A lower bound from overlapping impurity models for a C₂₂H₁₆ hydrocarbon with four hexagons in the Hubbard model

The molecule is C₂₂H₁₆, with the SMILES C=C(c1ccccc1)c1c2ccccc2cc2ccccc12. Its 22 carbons, numbered in that order, have one π orbital each, and the 25 bonds are 1–2–…–8, 9–10–…–22, 2–9, 3–8, 9–22, 10–15 and 17–22. The Hamiltonian is H = −Σ tᵢⱼhᵢⱼ + U Σ nᵢ↑nᵢ↓, where hᵢⱼ = Σσ (c†ᵢσ cⱼσ + h.c.) hops along a bond. The hopping tᵢⱼ is 1.1 on 1–2, 0.9 on 2–3 and 2–9, and 1 on the other bonds, with U = 3.

We bound E₀, the lowest energy of this finite lattice model with 22 π electrons, by writing H as small impurity models plus free electrons.

Bounds are rounded outwards (lower ones down, upper ones up). Gaps and their percentages come from the printed numbers.

The Hückel levels are ±2.484, ±2.133, ±2, ±1.676, ±1.414, ±1.252, ±1 (three times), ±0.778 and ±0.360, so 22 free electrons close a shell below a gap of 0.720. The best determinant found, which breaks spin symmetry with |n↑ − n↓| up to 0.74, gives −14.548 and a matrix-product state of bond dimension 320 gives E₀ ≤ −17.040. The difference, 2.492, serves as the correlation energy.

Let P be the spin-summed density matrix of free electrons at a temperature τ. For τ = 0.7, the best of seven tried for single atoms, the chemical potential is 0.00 and the occupations, each rounded from its full value, are 1.94, 1.91, 1.89, 1.83, 1.77, 1.71, 1.61 (×3), 1.50, 1.25, 0.75, 0.50, 0.39 (×3), 0.29, 0.23, 0.17, 0.11, 0.09 and 0.06. In P, atom i is tied to just one other orbital, its bath fᵢ ∝ Σ Pᵢⱼcⱼ over j ≠ i. Since 3n↑n↓ = 1.5(n − 1)² + 1.5(n − 1), we take from H, for each atom, the two-orbital piece 1.5(nᵢ − 1)² − vΣσ(c†ᵢσfᵢσ + h.c.), with fᵢ normalized. What remains has no interaction, and the lowest energies of all the parts add up to a lower bound, although the fᵢ overlap. A piece's lowest energy is 0.75 − √(0.5625 + 4v²). Below, fᵢ is row i of 100P, rounded and without its smallest entries, for the first of the equivalent atoms; v is tuned; and the slack is the piece's mean in the symmetry-averaged trial state less its bound.

atoms | fᵢ ∝ | v | energy ≥ | slack
1 | 57c₂ − 5c₄ − 5c₈ − 5c₁₀ − 5c₂₂ | 0.38 | −0.3178 | 0.066
2 | 57c₁ + 38c₉ + 37c₃ − 4c₁₁ − 4c₂₁ − 3c₅ − 3c₇ − 3c₁₅ − 3c₁₇ | 0.74 | −0.9092 | 0.101
3 | 47c₄ + 47c₈ + 37c₂ − 10c₆ − 3c₁₀ − 3c₂₂ | 0.67 | −0.7857 | 0.101
4, 8 | 51c₅ + 47c₃ − 11c₇ − 5c₁ − 3c₉ | 0.53 | −0.5485 | 0.077
5, 7 | 51c₄ + 50c₆ − 11c₈ − 3c₂ | 0.62 | −0.6992 | 0.067
6 | 50c₅ + 50c₇ − 10c₃ | 0.55 | −0.5814 | 0.078
9 | 43c₁₀ + 43c₂₂ + 38c₂ − 8c₁₆ − 4c₁₂ − 4c₂₀ − 3c₄ − 3c₈ − 3c₁₄ − 3c₁₈ | 0.52 | −0.5323 | 0.151
10, 22 | 46c₁₁ + 43c₉ + 42c₁₅ − 10c₁₃ − 8c₁₇ − 5c₁ − 4c₂₁ − 3c₃ | 0.67 | −0.7857 | 0.104
11, 21 | 51c₁₂ + 46c₁₀ − 10c₁₄ − 4c₂ − 4c₂₂ − 3c₁₆ | 0.52 | −0.5323 | 0.091
12, 20 | 51c₁₁ + 50c₁₃ − 9c₁₅ − 4c₉ | 0.57 | −0.6146 | 0.085
13, 19 | 51c₁₄ + 50c₁₂ − 10c₁₀ − 5c₁₆ | 0.56 | −0.5980 | 0.081
14, 18 | 51c₁₃ + 46c₁₅ − 10c₁₁ − 4c₁₇ − 3c₉ | 0.52 | −0.5323 | 0.093
15, 17 | 46c₁₄ + 46c₁₆ + 42c₁₀ − 9c₁₂ − 8c₂₂ − 4c₁₈ − 3c₂ | 0.71 | −0.8559 | 0.100
16 | 46c₁₅ + 46c₁₇ − 8c₉ − 5c₁₃ − 5c₁₉ − 3c₁₁ − 3c₂₁ | 0.47 | −0.4526 | 0.127

The 22 pieces add up to at least −13.912. H's one-body matrix less theirs has eigenvalues e = ±0.9696, ±0.6280, ±0.5412, ±0.3267, ±0.1993, ±0.1039, ±0.0635, ±0.0049, ±0.0022 (twice) and ±0.0002, and the remainder is Σ e(n − 1) over those orbitals. With 22 electrons Σ e(n − 1) is at least −5.684, so E₀ ≥ −5.684 − 13.912 = −19.596. The 22 pieces' slacks add up to 2.020, which is 79% of the 2.556 between this and the upper bound. The pieces take so much hopping that the gap at the Fermi level shrinks from 0.720 to almost nothing in the remainder.

With P unrounded, τ sets how far the baths reach. A piece can also be a bond with its baths (orthogonalized to it and each other), any one-body terms and tuned shares of U. Each bound is found and verified in about 0.3 s for atoms and 1.1 s for bonds, and gaps are shares of the correlation energy.

τ | neighbours' share of Σ Pᵢⱼ², i ≠ j | E₀ ≥ from 22 atoms | gap | E₀ ≥ from 25 bonds | gap
0.1 | 86% | −21.088 | 162% | −18.913 | 75%
0.2 | 88% | −20.644 | 145% | −18.713 | 67%
0.3 | 91% | −20.222 | 128% | −18.491 | 58%
0.5 | 95% | −19.727 | 108% | −18.176 | 46%
0.7 | 97% | −19.596 | 103% | −17.985 | 38%
1 | 99% | −19.673 | 106% | −17.922 | 35%
2 | 99.9% | −20.030 | 120% | −18.297 | 50%

Without baths, the bounds and gaps are −30.194 (528%) for atoms, −26.125 (365%) for bonds, −21.384 (174%) for triples and −18.937 (76%) for connected sets of four. At best, −17.922 ≤ E₀ ≤ −17.040. At other U, the best of those temperatures give:

U | best determinant | E₀ ≤ | τ | E₀ ≥ from atoms | gap | τ | E₀ ≥ from bonds | gap
0.5 | −27.443 | −27.532 | 0.2 | −27.751 | 246% | 0.1 | −27.589 | 64%
1 | −24.693 | −25.057 | 0.3 | −25.701 | 177% | 0.1 | −25.267 | 58%
2 | −19.199 | −20.668 | 0.5 | −22.316 | 112% | 0.7 | −21.271 | 41%
4 | −11.489 | −14.164 | 1 | −17.322 | 118% | 1 | −15.216 | 39%
8 | −6.079 | −7.967 | 2 | −11.205 | 172% | 2 | −8.942 | 52%